Enclosing the natural occupation numbers of PH₃⁺

PH₃⁺ has three equal bonds from P, spaced evenly about the z axis at the polar angle ∠HPz, one of them in the yz plane. It has P–H = 1.41 Å and ∠HPz = 75°. Ĥ is the Coulomb Hamiltonian of 7 electrons (10 more are frozen) in 7 orbitals: 4a₁² 2e⁴ 5a₁¹ of Hartree–Fock (ROHF) in cc-pVDZ, and the 3 virtual combinations closest to the STO-3G space. Its rounded integrals define a finite-basis problem, not the continuum one. Energies are in mEh, with totals counted from E(ROHF) = −342.152 Eh. The spin-averaged Fock levels are 4a₁ −1150 (65% on P), 2e −846 (54% on H), 5a₁ −473 (95% on P), 6a₁ 82 (60% on H) and 3e 173 (54% on P). Percentages are uncertified weights of orbitals on sets of like atoms and, below, of vectors in excitations i → a of the ROHF determinant (only the largest are listed).

ψ is the lowest of 404 ²A′ states (in Cs), and n₁ ≥ … ≥ n₇ are the eigenvalues of its spin-summed one-electron density matrix. Given sharp floors L under its energy and β under the next level, bound them from the energies E and occupations of trial states φ: configuration interaction truncated by excitation rank. Bounds are rounded outwards. Widths are taken from the printed bounds; other table entries, intermediate steps and diagnostics use unrounded values.

As an exception, sums of occupations come from their rounded bounds. The margin (±) from Weyl's inequality is rounded up.

The second ²A′ level (93% 2e → 5a₁), rounded down, is β = 202. A verified Cholesky factorization of Ĥ − β plus a rank-one term proves that only ψ lies below it (this step needs the whole matrix, and is not timed below). A converged Temple bound gives L ≈ −46.2973. By Eckart, the angle between φ and ψ has sin²θ ≤ (E − L)/(β − L). Half of any orbital's occupation is a probability, sin²α, and no measurement separates two states by more than their angle, so α moves by at most θ. By min–max this holds for each n_k.

CISD lies 1.2563 above L, so θ ≤ arcsin √(1.2563/248.297) ≈ 0.07120. Its n₅ = 0.0260 has α = 0.1142, so ψ's lies between 2 sin²(0.1142 − θ) and 2 sin²(0.1142 + θ), in [0.003, 0.068]. Its n₃ = 1.9751 has α = 1.4589, so ψ's lies between 2 sin²(1.4589 − θ) and 2 sin²(1.4589 + θ), in [1.933, 1.997]. Weyl's inequality with the trace distance gives only n₅ = 0.0260 ± 0.143, which does not even prove it positive. The last column divides by the uncertified true n₅ = 0.0281.
φ | dimension | ms to find φ | E − L | θ ≤ | true θ (uncertified) | n₃ of φ | of ψ | n₅ of φ | of ψ | width/n₅
ROHF | 1 | <0.1 | 46.3 | 0.447 | 0.19 | 2 | [1.627, 2] | 0 | [0, 0.373] | 13
CIS | 15 | 0.5 | 45.4 | 0.442 | 0.19 | 1.9993 | [1.604, 2] | 0.0007 | [0, 0.396] | 14
CISD | 89 | 1 | 1.26 | 0.0712 | 0.024 | 1.9751 | [1.933, 1.997] | 0.0260 | [0.003, 0.068] | 2.3
CISDT | 239 | 7 | 0.855 | 0.0588 | 0.019 | 1.9744 | [1.941, 1.995] | 0.0268 | [0.006, 0.061] | 2.0
CISDTQ | 361 | 17 | 0.00812 | 0.00572 | 0.0015 | 1.9730 | [1.9702, 1.9756] | 0.0281 | [0.0254, 0.0309] | 0.20
CISDTQ5 | 399 | 22 | 0.00377 | 0.00390 | 0.00097 | 1.9729 | [1.9711, 1.9748] | 0.0281 | [0.0263, 0.0300] | 0.13

With CISDTQ5's θ ≤ 0.00390:
occupation | φ's natural orbital | in φ | α | in ψ
n₁ | 100% 4a₁ | 1.9852 | 1.4846 | [1.9838, 1.9865]
n₂, n₃ | 100% 2e | 1.9729 | 1.4542 | [1.9711, 1.9748]
n₄ | 100% 5a₁ | 0.9999 | 0.7854 | [0.992, 1.008]
n₅ | 100% 6a₁ | 0.0281 | 0.1189 | [0.0263, 0.0300]
n₆, n₇ | 100% 3e | 0.0204 | 0.1013 | [0.0189, 0.0221]

The weak occupations, from n₅ on, add up to [0.064, 0.075], while 7 less the others gives [0.055, 0.082]. Between 0.02 and 1.98, a common rule for choosing active orbitals, lie n₂ to n₅, and n₆ and n₇ remain undecided. Lowering L by 0.1 would widen n₅ to [0.019, 0.039], by 1 to [0.006, 0.066] and by 10 to [0, 0.195].

Varying ∠HPz, with new orbitals, CISDTQ5 gives:
∠HPz | E − L | β − L | θ ≤ | n₃ of φ | of ψ | n₅ of φ | of ψ
55° | 0.00535 | 144 | 0.00610 | 1.9683 (2e) | [1.9652, 1.9713] | 0.0279 (3e) | [0.0251, 0.0309]
65° | 0.00410 | 203 | 0.00449 | 1.9722 (2e) | [1.9700, 1.9743] | 0.0229 (3e) | [0.0210, 0.0249]
75° | 0.00377 | 248 | 0.00390 | 1.9729 (2e) | [1.9711, 1.9748] | 0.0281 (6a₁) | [0.0263, 0.0300]
85° | 0.00366 | 265 | 0.00372 | 1.9716 (2e) | [1.9698, 1.9734] | 0.0354 (6a₁) | [0.0334, 0.0374]

So n₅ is lower at 65° than at any other value shown.